Weighted clusters for the mixed-spin (1, 1/2) XXZ model on the two-sublattice body-centred cubic lattice, Δ = −0.25

Spins 1 (A sites) and 1/2 (B sites) sit on the infinite body-centred cubic lattice. Its 3D cell has two sites (A, B), and B(−1,0,0) is B shifted by (−1,0,0) cells. Each cell's eight bonds are equivalent, with J = 1: A–B, A–B(−1,0,0), A–B(0,−1,0), A–B(0,0,−1), A–B(−1,−1,0), A–B(−1,0,−1), A–B(0,−1,−1), A–B(−1,−1,−1).
H = Σ J (SˣᵢSˣⱼ + SʸᵢSʸⱼ + Δ SᶻᵢSᶻⱼ) counts each bond once, with Δ = −0.25 and ħ = 1. Bound the ground-state energy per site, e.

Bounds are rounded outwards (lower ones down, upper ones up), and the levels in the term-by-term sum down. Gaps and percentages come from the printed numbers.

Let t be the mean of ⟨SˣSˣ + SʸSʸ⟩ over the bonds and z that of ⟨SᶻSᶻ⟩ over the bonds. Then e = 4t − z. One bond splits by its total Sᶻ, with levels 0.0625 ± √(129/256), −0.125. Term by term, e ≥ −4 × 0.6474 = −2.5896.

Any state bounds e from above. These repeat a unit along the given cell vectors, perhaps with commuting or disjoint gates on top, so that interval arithmetic can evaluate them on the infinite lattice.
optimized unit | repeated by | e ≤
two unentangled spins | (1,0,0) (0,1,0) (0,0,1) | −2 + 10⁻⁶
two spins with 8 commuting gates exp(−iθSᶻSᶻ), one a bond, in local axes | (1,0,0) (0,1,0) (0,0,1) | −2.0255
one 12-site cluster | (1,1,−1) (1,0,2) (1,−1,−1) | −2.0124
one 12-site cluster joined by one 4-site, two 3-site and one 2-site gate | (1,1,−1) (1,0,2) (1,−1,−1) | −2.0172

For Anderson's cluster bound, spread one cell's total couplings, 8 for t and −2 for z, over the matching terms in a cluster, to make an operator W. Averaged over its symmetry copies, ⟨W⟩ = 2e in the ground state, so e ≥ λ/2 for its lowest eigenvalue λ. The weights can be tuned, and other terms added with weights that cancel over equivalent places, since neither changes that average. These are six of 47 clusters tried with tuned weights, each the best trade-off of bound and simplicity in its size range, except V, picked as a weaker contrast:
I, A with one of its eight neighbours and one further site: A, B(−1,−1,−1), A(−1,−1,−1)
II, B with four of its eight neighbours: B, A, A(1,1,0), A(1,0,1), A(0,1,1)
III, B with five of its eight neighbours: B, A, A(1,1,1), A(1,0,0), A(0,1,0), A(0,0,1)
IV, a bond with seven of its 14 neighbours: A, B, A(1,1,1), A(1,0,0), A(0,1,0), A(0,0,1), B(−1,−1,0), B(−1,0,−1), B(0,−1,−1)
V, A with its eight neighbours: A, B, B(−1,0,0), B(0,−1,0), B(0,0,−1), B(−1,−1,0), B(−1,0,−1), B(0,−1,−1), B(−1,−1,−1)
VI, a bond with eight of its 14 neighbours and one further site: A, B, A(1,1,1), B(−1,−1,−1), A(−1,−1,−1), B(−1,0,0), B(0,−1,0), B(0,0,−1), A(1,1,0), A(1,0,1), A(0,1,1)

The table has certified lower bounds on e, with the number of free weights in brackets. The gap is from a row's best bound to the best trial state's energy, relative to that energy's magnitude, 2.0255.
cluster | sites | bonds | equal weights | tuned weights | added one- and two-site terms | added three-site terms | gap | seconds
I | 3 | 2 | −2.3277 | none free | none free | not run | 15% | <0.1
II | 5 | 4 | −2.1745 | none free | none free | none free | 7.4% | 0.2
III | 6 | 5 | −2.1415 | −2.1415 (4) | −2.1415 (9) | −2.1415 (22) | 5.7% | 0.4
IV | 9 | 11 | −2.1643 | −2.1255 (8) | −2.1255 (15) | −2.1255 (38) | 4.9% | 3
V | 9 | 8 | −2.1745 | none free | none free | none free | 7.4% | 0.7
VI | 11 | 13 | −2.1521 | −2.1120 (12) | −2.1074 (29) | not run | 4.0% | 41
On VI, tuned weights close 32% of the gap from −2.1521 and added one- and two-site terms 3.6%. The 6 sites of III beat the 9 of V by 0.033.

Number the sites of IV from 1 to 9. Each row's terms share its weight evenly.
for | terms | equal weight | mean in a ground state of that W | tuned weight
t | 1–2 | 8/11 | −0.526 | 5.71
t | 1–7, 1–8, 1–9 | 24/11 | −0.551 | 0.48
t | 2–3 | 8/11 | −0.554 | 0.45
t | 2–4, 2–5, 2–6 | 24/11 | −0.537 | 1.71
t | 4–9, 5–8, 6–7 | 24/11 | −0.600 | −0.35
z | 1–2 | −2/11 | −0.038 | −4.72
z | 1–7, 1–8, 1–9 | −6/11 | −0.070 | 0.56
z | 2–3 | −2/11 | −0.054 | 0.54
z | 2–4, 2–5, 2–6 | −6/11 | −0.046 | 1.24
z | 4–9, 5–8, 6–7 | −6/11 | −0.108 | 0.38
Equal weights let t be −0.600 on 4–9 but −0.526 on the equivalent 1–2. Tuning gives these two terms the weights −0.12 and 5.7, and both means become −0.543 in a mixture of the tuned W's lowest states. For total Sᶻ = 0, 1, 2, 3, 4, W's lowest levels are −4.2509, −4.2506, −4.2127, −4.1315, −3.9882, and no other sector goes below the least of them. With these rounded weights, interval Cholesky factorization proves W ≥ −4.2509, so e ≥ −2.1255.

The best lower bound is the table's entry for VI with added one- and two-site terms, whose certificate isn't printed. So −2.1074 ≤ e ≤ −2.0255, which is 0.0255 to 0.1074 below the unentangled state's −2. Quantum Monte Carlo on 1024 sites at temperature 1/20 gives an uncertified −2.0318 ± 0.0007, 92% of the way from the lower bound to the upper.
uncertified mean | optimum of cluster VI | best trial state | difference × coefficient in e
t | −0.5373 | −0.5106 | 0.1068
z | −0.0417 | −0.0170 | −0.0247
The last column adds up to 0.0821, which differs from cluster VI's gap of 0.0819 owing to rounding.

Retuning cluster IV, without added terms, at other values of Δ gives these bounds, beside its uncertified means:
Δ | e ≥ | t | z
−0.85 | −2.0235 | −0.54 | −0.04
−0.65 | −2.0559 | −0.54 | −0.04
−0.45 | −2.0899 | −0.54 | −0.04
−0.05 | −2.1630 | −0.54 | −0.05
0.15 | −2.2025 | −0.54 | −0.05
0.55 | −2.2888 | −0.54 | −0.06
Used as a trial state at another Δ, the original ground state has energy e + (4z)(Δ + 0.25), which can't be below that row's bound. Since e ≤ −2.0255, Δ = 0.55 gives z ≥ (−2.2888 + 2.0255)/3.2 ≥ −0.083 and Δ = −0.85 gives z ≤ (−2.0235 + 2.0255)/(−2.4) ≤ 0.000.